Do 3sσ and 4fσ cross in NC¹²⁺?

An electron in ℝ³ has H = −½Δ − 7/r_A − 6/r_B in atomic units, with A and B fixed R apart. In ξ = (r_A+r_B)/R and η = (r_B−r_A)/R, the level 3sσ has axial angular momentum m = 0, 2 nodes in ξ and no node in η, and 4fσ has m = 0, no node in ξ and 3 nodes in η (the names are those of the united atom). Are their energies E(R) ever equal?

Bounds are rounded outwards (lower ones down, upper ones up). The column "apart by at least" and the percentage come from the printed bounds.

3sσ starts from charge 13's 3s as −169/18 + (4732/27)R². At large R, 3sσ becomes A's n = 3 parabolic state with n₁ = 2, n₂ = 0, at −49/18. There it is about −49/18 − 6/R + 54/(7R²).
4fσ starts from charge 13's 4f as −169/32 − 0.7042R². 1sσ, 2pσ, 3dσ and 4fσ never cross, so at large R they end at −49/2 (n = 1 on A), −18 (n = 1 on B), −49/8 (n = 2 on A) and −9/2 (n = 2 on B), 4fσ with parabolic numbers n₁ = 0, n₂ = 1. There it is about −9/2 − 7/R − 7/(2R²).
These series put 3sσ lower at small R and 4fσ lower at large R.

With E = −2p²/R², 2r_Ar_B(H−E) is the sum of X = −∂(ξ²−1)∂ + p²(ξ²−1) − 13Rξ on ξ > 1 and Y = −∂(1−η²)∂ + p²(1−η²) − Rη on |η| < 1. 3sσ pairs X's third eigenvalue α with Y's lowest β, and 4fσ the lowest with the fourth. As α + β grows with p and vanishes at the level, a level is above a trial energy exactly when its α + β > 0 there. On Laguerre and Legendre series, X and Y are diagonal plus a sum of squares. Dropping the squares beyond a cut gives exact floors under α and β, and zeroing the coefficients beyond it gives ceilings.
At R = 0.7 and p = 1.2, 3sσ has α ≤ −1.5 and β ≤ 0.9, so α + β ≤ −0.6; 4fσ has α ≥ −12.4 and β ≥ 12.7, so α + β ≥ 0.3. So 3sσ < −2(1.2/0.7)² < 4fσ.
At R = 1 and p = 1.7, 3sσ has α ≥ −1.0 and β ≥ 1.5, so α + β ≥ 0.5; 4fσ has α ≤ −14.4 and β ≤ 13.5, so α + β ≤ −0.9. So 4fσ < −2(1.7/1)² < 3sσ.
Hence they cross between 0.7 and 1. At 1, cuts at N Laguerre and L Legendre terms give:
N | L | 4fσ | 3sσ | apart by at least | time
4 | 5 | [−7.21, −6.34] | [−5.61, −5.60] | 0.73 | 10 ms
4 | 7 | [−6.375, −6.373] | [−5.606, −5.605] | 0.767 | 20 ms

Bisecting [0.7, 1], with cuts that enclose each level to 1/30 of their difference before rounding:
R | 3sσ | 4fσ | lower | N, L (each the larger of the two levels')
0.8 | [−5.978, −5.975] | [−5.885, −5.882] | 3sσ | 4, 6
0.9 | [−5.79, −5.77] | [−6.11, −6.10] | 4fσ | 4, 6
0.85 | [−5.88, −5.87] | [−5.99, −5.98] | 4fσ | 4, 6
0.82 | [−5.936, −5.935] | [−5.924, −5.923] | 3sσ | 5, 7
0.84 | [−5.896, −5.894] | [−5.968, −5.965] | 4fσ | 4, 6
0.83 | [−5.915, −5.914] | [−5.945, −5.944] | 4fσ | 5, 7
0.825 | [−5.9251, −5.9249] | [−5.9337, −5.9336] | 4fσ | 5, 8
0.822 | [−5.9312, −5.9310] | [−5.9275, −5.9274] | 3sσ | 5, 8
0.824 | [−5.9272, −5.9269] | [−5.9317, −5.9315] | 4fσ | 5, 8
A crossing lies in [0.822, 0.824], a range of 0.24%. The product RE falls as R grows, by the virial theorem, so the energy there is between 0.824×(−5.927)/0.822 ≥ −5.942 and 0.822×(−5.931)/0.824 ≤ −5.916, using long cuts for 3sσ's floor at 0.824 and its ceiling at 0.822.

There, uncertified, 3sσ has kinetic energy 4.25, ⟨ξ⟩ = 2.44 and ⟨η⟩ = 0.37 in its eigenfunctions of X and Y, and 4fσ has 7.64, 2.24 and −0.02, so the slopes differ by 3.39/0.822 ≈ 4.1. Both have m = 0, yet the non-crossing rule fails, because α is a further conserved quantity: about −1.11 for 3sσ and −13.0 for 4fσ.

Since RE falls, on a stretch [x, y] the difference 3sσ − 4fσ is at least (y × 3sσ's floor at y − x × 4fσ's ceiling at x)/y:
on [1.41, 2], (1.41×7.5 − 2×4.6)/2 ≥ 0.687;
on [1.15, 1.41], (1.15×6.8 − 1.41×5.1)/1.41 ≥ 0.446;
on [1.03, 1.15], (1.03×6.4 − 1.15×5.4)/1.15 ≥ 0.332;
on [1, 1.03], (1×6.37 − 1.03×5.56)/1.03 ≥ 0.624.
That excludes a crossing from 1 to 2.